Squares of differential operators for a position-dependent mass

(a) On the line, with p = −i d/dx, let H = (1/2)px²p + p² + 2x⁴ + 2x. Enclose E₀, the infimum of ⟨H⟩.
(b) As in (a), with H = (1/2)px²p + p² + 2x⁴ + 3x.
(c) As in (a), with H = (1/2)px²p + p² + 2x⁴ + 6x.

Bounds are rounded outwards (lower ones down, upper ones up). Gaps and percentages come from the rounded numbers as printed.

(a) H is real, so take ψ real. Products are reduced by parts: ∫fψψ′ = −½∫f′ψ².

The squares
  2‖x²ψ − (1/3)ψ′ − (1/3)ψ‖² = ⟨(2/9)p² + 2x⁴ − (4/3)x² + (4/3)x + 2/9⟩
  (1/2)‖xψ′‖² = ⟨(1/2)px²p⟩
  (7/9)‖ψ′ + (9/7)xψ + (5/14)ψ‖² = ⟨(7/9)p² + (9/7)x² + (5/7)x − 227/252⟩
  (1/21)‖xψ − (1/2)ψ‖² = ⟨(1/21)x² − (1/21)x + 1/84⟩
add up to ⟨H − 2/3⟩, so E₀ ≥ 2/3 > 0.666.

Mixing xψ′ into the squares does better:
  2‖x²ψ + (19/40)xψ′ − (1/8)ψ′ − (7/80)ψ‖² = ⟨(361/800)px²p − (19/80)pxp + (1/32)p² + 2x⁴ − (16/5)x² + (1/2)x + 63/640⟩
  (39/800)‖xψ′ + (95/39)ψ′ + (160/39)xψ + (97/78)ψ‖² = ⟨(39/800)px²p + (19/80)pxp + (361/1248)p² + (32/39)x² + (19/195)x − 58957/124800⟩
  (53/78)‖ψ′ + (197/106)xψ + (1187/2120)ψ‖² = ⟨(53/78)p² + (38809/16536)x² + (233839/165360)x − 6943831/6614400⟩
  (69/2120)‖xψ − (49/276)ψ‖² = ⟨(69/2120)x² − (49/4240)x + 2401/2340480⟩
These add up to ⟨H − 9817/6900⟩, so E₀ ≥ 9817/6900 > 1.422.

The state e^(−(x + 1/4)²) has ⟨px²p⟩ = 13/16, ⟨p²⟩ = 1, ⟨x⁴⟩ = 73/256 and ⟨x⟩ = −1/4, so E₀ ≤ 13/32 + 1 + 73/128 − 1/2 = 189/128 < 1.477.

So 1.422 ≤ E₀ ≤ 1.477, a gap of 2.5% of the height above the least value of H's Weyl symbol (2.16). Numerically (uncertified) E₀ ≈ 1.4675. On the same scale the lower bounds 0.666 and 1.422 miss it by 37% and 2.1%, and the upper by 0.44%.

(b) The squares
  2‖x²ψ − (1/2)ψ′ − (1/2)ψ‖² = ⟨(1/2)p² + 2x⁴ − 2x² + 2x + 1/2⟩
  (1/2)‖xψ′‖² = ⟨(1/2)px²p⟩
  (1/2)‖ψ′ + 2xψ + (1/2)ψ‖² = ⟨(1/2)p² + 2x² + x − 7/8⟩
add up to ⟨H − 3/8⟩, so E₀ ≥ 3/8 = 0.375.

Mixing xψ′ into the squares does better:
  2‖x²ψ + (39/80)xψ′ − (3/20)ψ′ − (3/20)ψ‖² = ⟨(1521/3200)px²p − (117/400)pxp + (9/200)p² + 2x⁴ − (141/40)x² + (3/5)x + 153/800⟩
  (79/3200)‖xψ′ + (468/79)ψ′ + (880/79)xψ + (388/79)ψ‖² = ⟨(79/3200)px²p + (117/400)pxp + (13689/15800)p² + (242/79)x² + (3399/1580)x − 72987/63200⟩
  (7/79)‖ψ′ + (619/280)xψ + (39/56)ψ‖² = ⟨(7/79)p² + (383161/884800)x² + (24141/88480)x − 27059/176960⟩
  (321/11200)‖xψ − (45/107)ψ‖² = ⟨(321/11200)x² − (27/1120)x + 243/47936⟩
These add up to ⟨H − 4757/4280⟩, so E₀ ≥ 4757/4280 > 1.111.

The state e^(−(x + 1/3)²) has ⟨px²p⟩ = 31/36, ⟨p²⟩ = 1, ⟨x⁴⟩ = 475/1296 and ⟨x⟩ = −1/3, so E₀ ≤ 31/72 + 1 + 475/648 − 1 = 377/324 < 1.164.

So 1.111 ≤ E₀ ≤ 1.164, a gap of 2.1% of the height above the least value of H's Weyl symbol (2.52). Numerically (uncertified) E₀ ≈ 1.1450. On the same scale the lower bounds 0.375 and 1.111 miss it by 31% and 1.3%, and the upper by 0.75%.

(c) The squares
  2‖x²ψ − (1/2)ψ′ − (3/4)ψ‖² = ⟨(1/2)p² + 2x⁴ − 3x² + 2x + 9/8⟩
  (1/2)‖xψ′‖² = ⟨(1/2)px²p⟩
  (1/2)‖ψ′ + (7/3)xψ + (3/2)ψ‖² = ⟨(1/2)p² + (49/18)x² + (7/2)x − 1/24⟩
  (5/18)‖xψ + (9/10)ψ‖² = ⟨(5/18)x² + (1/2)x + 9/40⟩
add up to ⟨H + 157/120⟩, so E₀ ≥ −157/120 > −1.309.

Mixing xψ′ into the squares does better:
  2‖x²ψ + (19/40)xψ′ − (7/40)ψ′ − (3/8)ψ‖² = ⟨(361/800)px²p − (133/400)pxp + (49/800)p² + 2x⁴ − (87/20)x² + (7/10)x + 51/80⟩
  (39/800)‖xψ′ + (133/39)ψ′ + (280/39)xψ + (205/39)ψ‖² = ⟨(39/800)px²p + (133/400)pxp + (17689/31200)p² + (98/39)x² + (581/195)x − 107/1040⟩
  (29/78)‖ψ′ + (629/290)xψ + (193/145)ψ‖² = ⟨(29/78)p² + (395641/226200)x² + (121397/56550)x − 5569/37700⟩
  (511/5800)‖xψ + (72/73)ψ‖² = ⟨(511/5800)x² + (126/725)x + 4536/52925⟩
These add up to ⟨H + 69/146⟩, so E₀ ≥ −69/146 > −0.473.

The state e^(−4(x + 2/3)²/3) has ⟨px²p⟩ = 145/108, ⟨p²⟩ = 4/3, ⟨x⁴⟩ = 16651/20736 and ⟨x⟩ = −2/3, so E₀ ≤ 145/216 + 4/3 + 16651/10368 − 4 = −4037/10368 < −0.389.

So −0.473 ≤ E₀ ≤ −0.389, a gap of 2.4% of the height above the least value of H's Weyl symbol (3.43). Numerically (uncertified) E₀ ≈ −0.4081. On the same scale the lower bounds −1.309 and −0.473 miss it by 26% and 1.9%, and the upper by 0.56%.